Casimir inequalities for the spin-½ Heisenberg ladder with columnar dimerization

Each cell n ∈ ℤ has spins aₙ, bₙ, cₙ and dₙ of length ½ (ħ = 1), and

H = Σₙ [2 (aₙ·cₙ + bₙ·dₙ) + 3 (cₙ·aₙ₊₁ + dₙ·bₙ₊₁) + aₙ·bₙ + cₙ·dₙ].

Bound the ground-state energy per cell, e, in exact rationals by adding angular momenta.

Bounds and percentage ranges are rounded outwards (lower ends down, upper ends up). The gap and percentages come from the printed bounds.

Averaged over n, let x = ⟨aₙ·cₙ + bₙ·dₙ⟩/2, y = ⟨cₙ·aₙ₊₁ + dₙ·bₙ₊₁⟩/2 and z = ⟨aₙ·bₙ + cₙ·dₙ⟩/2, so that e = 4x + 6y + 2z. A block here is two groups of spins, with one coupling inside each and one between them. The pairs in a group of total length A add up to [A(A + 1) − Σs(s + 1)]/2, and groups of lengths A ≥ B have a scalar product in [−B(A + 1), AB]. A block's lowest level, averaged over its images under the lattice's symmetries, is a linear inequality on the means, and a linear program combines these.

Single bonds give x ≥ −3/4, y ≥ −3/4 and z ≥ −3/4, so e ≥ −3 − 9/2 − 3/2 = −9.

Blocks of three spins:
- c₁·(a₁ + a₂) ≥ −½×(1 + 1), so x + y ≥ −1 (the last optimum had −3/2).
- c₁·(d₁ + a₂) ≥ −½×(1 + 1), so y + z ≥ −1 (was −3/2).
Then e = 4(x + y) + 2(y + z) ≥ −4 − 2 = −6. An optimal point is x = −1/4, y = −3/4, z = −1/4. Such blocks of four, five or six gain nothing in x, y and z alone.

All two-group blocks of up to six among seven consecutive spins (ordered a₁, b₁, c₁, d₁, a₂, …), with 11 unknowns, stay at −6.

From above, take products of blocks in which two groups at full length are coupled to their least total spin. The projection theorem gives the moments, and a bond between blocks has their product. Periods of 1 and 2 cells were searched.
- Single spins, repeated every cell: point a₁, d₁ up and b₁, c₁ down. Then x = −1/4, y = −1/4 and z = −1/4, so e ≤ −3.
- Pairs, repeated every cell: couple c₁ with a₂ to a singlet, so that ⟨c₁·a₂⟩ = −3/4; likewise d₁ with b₂. Then x = 0, y = −3/4 and z = 0, so e ≤ −9/2 = −4.5.
- Up to five spins: nothing lower was found.

Numerically, weighted clusters of 13 spins certify e ≥ −5.036 (0.6 s for the best cluster tried), and a matrix-product state of bond dimension 32 certifies e ≤ −4.978 (0.7 s). The gap between the rational bounds −6 and −9/2 is 1.50, about 30% of |e| ≈ 4.978. By the numerical bounds, the rational lower bound's own error is 64 to 69% of that gap.

The matrix-product state has x = −0.1914, y = −0.6416 and z = −0.1816 (uncertified). Its excess over −6 is the sum of each inequality's slack times its multiplier:

inequality | slack | multiplier | product
x + y ≥ −1 | 0.1670 | 4 | 0.6680
y + z ≥ −1 | 0.1768 | 2 | 0.3536

These products, from the rounded means, add up to 1.0216.

With coupling J on the z bonds, e = 4x + 6y + 2Jz. Other blocks then matter too:
- c₁·(a₁ + d₁ + a₂) ≥ −½×(3/2 + 1), so x + y + z ≥ −5/4.

J | optimal x, y, z | e ≥
0 to 3 | −1/4, −3/4, −1/4 | −11/2 − (1/2)J
3 to 12 | −1/4, −1/4, −3/4 | −5/2 − (3/2)J